Is (d, p, π⁻) bound?

With rounded mass ratios and Coulomb forces alone, (d, p, π⁻) has masses 13.4, 6.7 and 1 and charges 1, 1 and −1. In the 3D continuum (ħ = 1),
H = 5p₁²/134 + 5p₂²/67 + p₃²/2 + 1/r₁₂ − 1/r₁₃ − 1/r₂₃.
E is the bottom of the spectrum at zero total momentum.

Final and intermediate bounds are rounded outwards (lower ones down, upper ones up), with their coefficients rounded in the safe direction. Percentages come from the printed numbers.

1. The threshold. The atom 13 has reduced mass 67/72 and energy −67/144 and the atom 23 has reduced mass 67/77 and energy −67/154, so binding means E < −67/144 ≈ −0.46528.

2. One exponential. Any state's mean energy bounds E from above. Put r₁₂ = x + y, r₁₃ = x + z, r₂₃ = y + z, with volume r₁₂r₁₃r₂₃ dx dy dz. For the weight exp(−αx − βy − γz), let Π = αβγ. In units of 1/Π³, the overlap (the integral of 1) is 2(α + β + γ)(αβ + αγ + βγ) − 4Π, and the integral of 1/r₁₂ is 2α²β² + (α + β + γ)Π. By parts, ψ = e^(−F) has ⟨p²⟩ = ⟨∇²F⟩/2. Between two exponentials with exponents a, b and a′, b′ at a particle, its p² gives (a + b)(a′ + b′) − (ab′ + a′b)(1 − cos θ), with θ the angle there, and the integral of 1 − cos θ₁ is 4α²(β + γ). Take ψ = exp(−r₁₂/2 − 13r₁₃/2).
ψ² has (α, β, γ) = (14, 1, 13), Π = 182 and overlap 2·28·209 − 4·182 = 10976. 1/r₁₂ gives 2·14² + 5096 = 5488, 1/r₁₃ gives 2·182² + 5096 = 71344 and 1/r₂₃ gives 2·13² + 5096 = 5434.
Then p₁² gives (1/2)·5488 + (13/2)·71344 = 466480, p₂² gives (1/2)·5488 = 2744 and p₃² gives (13/2)·71344 = 463736. The kinetic energy is (5/134)·466480 + (5/67)·2744 + (1/2)·463736 = 16715076/67 and the net attraction is −5488 + 71344 + 5434 = 71290.
Multiplying the exponents by λ gives ⟨H⟩ ≤ 22.7295λ² − 6.49508λ. At λ ≈ 0.1429, E ≤ −6.49508²/(4·22.7295) ≤ −0.46400. That is 0.27% above −67/144.

3. Two exponentials. Take ψ = φ + 0.9χ, with φ = exp(−r₁₂ − 8r₁₃ − r₂₃) and χ = exp(−3r₁₃ − 8r₂₃).
φ² has (α, β, γ) = (18, 4, 18), Π = 1296 and overlap 2·40·468 − 4·1296 = 32256. 1/r₁₂ gives 2·72² + 51840 = 62208, 1/r₁₃ gives 2·324² + 51840 = 261792 and 1/r₂₃ gives 2·72² + 51840 = 62208.
Then p₁² gives 62208 + 8·261792 = 2156544, p₂² gives 62208 + 62208 = 124416 and p₃² gives 8·261792 + 62208 = 2156544. The kinetic energy is (5/134)·2156544 + (5/67)·124416 + (1/2)·2156544 = 78257664/67 and the net attraction is −62208 + 261792 + 62208 = 261792.
φχ has (α, β, γ) = (12, 10, 20), Π = 2400 and overlap 2·42·560 − 4·2400 = 37440. 1/r₁₂ gives 2·120² + 100800 = 129600, 1/r₁₃ gives 2·240² + 100800 = 216000 and 1/r₂₃ gives 2·200² + 100800 = 180800. The three 1 − cos θ give 17280, 12800 and 35200.
Then p₁² gives 27·37440 − 3·17280 = 959040, p₂² gives 16·37440 − 8·12800 = 496640 and p₃² gives 99·37440 − 67·35200 = 1348160. The kinetic energy is (5/134)·959040 + (5/67)·496640 + (1/2)·1348160 = 50044160/67 and the net attraction is −129600 + 216000 + 180800 = 267200.
χ² has (α, β, γ) = (6, 16, 22), Π = 2112 and overlap 2·44·580 − 4·2112 = 42592. 1/r₁₂ gives 2·96² + 92928 = 111360, 1/r₁₃ gives 2·132² + 92928 = 127776 and 1/r₂₃ gives 2·352² + 92928 = 340736.
Then p₁² gives 3·127776 = 383328, p₂² gives 8·340736 = 2725888 and p₃² gives 3·127776 + 8·340736 = 3109216. The kinetic energy is (5/134)·383328 + (5/67)·2725888 + (1/2)·3109216 = 118746496/67 and the net attraction is −111360 + 127776 + 340736 = 357152.
Relative to φ², the other two have the weights 1.8·(27/50)³ = 0.2834352 and 0.81·(27/44)³ ≈ 0.1871623. The sums are about 50839.43 for the norm, 1711445 for the kinetic energy and 404371.3 for the attraction.
Multiplying the exponents by λ gives ⟨H⟩ ≤ 33.6638λ² − 7.95389λ. At λ ≈ 0.1181, E ≤ −7.95389²/(4·33.6638) ≤ −0.46982.

Result: E ≤ −0.46982. The system is bound by at least 0.46982 − 67/144 ≥ 0.00454, or about 0.98% of the atom's binding energy, which step 2's state missed. A large basis gives −0.49658 (uncertified), so the proof finds about 15% of the binding.
Step 3's state has ⟨1/r₁₂⟩ ≤ 0.279, ⟨1/r₁₃⟩ ≈ 0.806 and ⟨1/r₂₃⟩ ≈ 0.412. So it stays below −67/144 while the coefficient of 1/r₁₂ is under 1 + 0.00454/0.279 ≥ 1.016.